(s + p)⊗t₁ᵤ pseudo-Jahn–Teller model with a state-dependent frequency: bounds on ⟨N⟩

A level |s⟩ (σz = −1) and three degenerate levels |i⟩ (σz = +1) are mixed by three degenerate vibrations aᵢ. Their number of quanta, N = Σaᵢ†aᵢ, has no cut-off, and in units of one quantum
H = N + 0.25σz − 0.25σzN + 0.8Σᵢ(|s⟩⟨i| + |i⟩⟨s|)(aᵢ + aᵢ†).
Enclose ⟨N⟩ in the lowest of the states that H connects to |s⟩ with no quanta.

Bounds are rounded outwards (lower ones down, upper ones up), and pivots are rounded down. Widths come from the printed numbers.

Rotations and reflections leave one state for each N: (Σaᵢ†²)ʲ on the starting state for N = 2j, and Σaᵢ†|i⟩⟨s| on that for N = 2j+1. Raising an |s⟩ state gives Σaᵢaᵢ† = N + 3 as the squared norm, and lowering it gives N. In this chain d(n) = ⟨n|H|n⟩ and β(n) = ⟨n−1|H|n⟩², counting sites from 0.
d(2j) = 2j − 0.25 + 0.25(2j) = 2.5j − 0.25, β(2j) = 0.64(2j).
d(2j+1) = (2j+1) + 0.25 − 0.25(2j+1) = 1.5j + 1, β(2j+1) = 0.64(2j+3).
Thus d = −0.25, 1, 2.25, 2.5, 4.75, 4, 7.25, 5.5, … and β = 0, 1.92, 1.28, 3.2, 2.56, 4.48, 3.84, 5.76, ….

The lowest state is a trial state for H + εN, whose lowest level therefore obeys E(ε) ≤ E(0) + ε⟨N⟩. So E(0) is needed from above, and E(±ε) from below. The state ψ = (200, −153, 67, −36, 11, −5, 1) has Σψ² = 69341 and Σdψ² = −10000 + 23409 + 10100.25 + 3240 + 574.75 + 100 + 7.25 = 27431.25, and the links subtract 2(30600√1.92 + 10251√1.28 + 2412√3.2 + 396√2.56 + 55√4.48 + 5√3.84) ≥ 118145.6, so ⟨H⟩ ≤ (27431.25 − 118145.6)/69341 ≤ −1.3082. Its own value of N, (23409 + 8978 + 3888 + 484 + 125 + 6)/69341 ≈ 0.532, is no bound.

For ε = 0.05, d(2j) = 2.6j − 0.25 and d(2j+1) = 1.6j + 1.05. For any weight q > 0, a link can lower the energy by at most qψ(n)² + (β/q)ψ(n−1)², by a completed square. So H ≥ diag R, with R(n) = d(n) − q(n) − β(n+1)/q(n+1) and q(0) = 0. The weights q(2j) = 2j and q(2j+1) = 0.625(2j+3) give
R(2j) = 2.6j − 0.25 − 2j − 1.024 = 0.6j − 1.274,
R(2j+1) = 1.6j + 1.05 − 0.625(2j+3) − 0.64 = 0.35j − 1.465.
Beyond site 6, R(n) ≥ R(7) = −0.415 ≥ x = −1.2827, so there the pivots of H − x, eliminated inwards by p(n) = d(n) − x − β(n+1)/p(n+1), are at least q(n). From q(7) = 5.625, rounding down:
p(6): 8.8327 − 5.76/5.625 → 7.8087
p(5): 5.5327 − 3.84/7.8087 → 5.0409
p(4): 6.2327 − 4.48/5.0409 → 5.3439
p(3): 3.9327 − 2.56/5.3439 → 3.4536
p(2): 3.6327 − 3.2/3.4536 → 2.7061
p(1): 2.3327 − 1.28/2.7061 → 1.8596
p(0): 1.0327 − 1.92/1.8596 → 0.0002
All are positive, so E(0.05) ≥ −1.2827.

For ε = −0.05, d(2j) = 2.4j − 0.25 and d(2j+1) = 1.4j + 0.95. The same q gives R(2j) = 0.4j − 1.274 and R(2j+1) = 0.15j − 1.565. Beyond site 6, R(n) ≥ R(7) = −1.115 ≥ x = −1.3359, and from q(7) = 5.625:
p(6): 8.2859 − 5.76/5.625 → 7.2619
p(5): 5.0859 − 3.84/7.2619 → 4.5571
p(4): 5.8859 − 4.48/4.5571 → 4.9028
p(3): 3.6859 − 2.56/4.9028 → 3.1637
p(2): 3.4859 − 3.2/3.1637 → 2.4744
p(1): 2.2859 − 1.28/2.4744 → 1.7686
p(0): 1.0859 − 1.92/1.7686 → 0.0002
So E(−0.05) ≥ −1.3359.

Hence ⟨N⟩ ≥ (−1.2827 + 1.3082)/0.05 = 0.51 and ⟨N⟩ ≤ (−1.3082 + 1.3359)/0.05 = 0.554. With more digits in the energies, and ⟨N⟩ ≈ 0.531 as the scale:
last site kept | ε | lower | upper | width/⟨N⟩
3 | ±0.1 | 0.39 | 2.15 | 3.3
3 | ±0.01 | −0.54 | 1.61 | 4.0
3 | ±0.001 | −10.2 | 11.2 | 40
6 | ±0.1 | 0.49 | 1.57 | 2.0
6 | ±0.01 | 0.525 | 0.537 | 0.023
6 | ±0.001 | 0.509 | 0.553 | 0.083
10 | ±0.1 | 0.499 | 0.570 | 0.13
10 | ±0.01 | 0.5276 | 0.5346 | 0.013
10 | ±0.001 | 0.53074 | 0.53144 | 0.0013

The curvature −E″(0) ≈ 0.69 adds about 0.69|ε| to the width at small ε, while errors in the energies are divided by |ε|. From the row with last site 10 and ε = ±0.001, 0.53074 ≤ ⟨N⟩ ≤ 0.53144.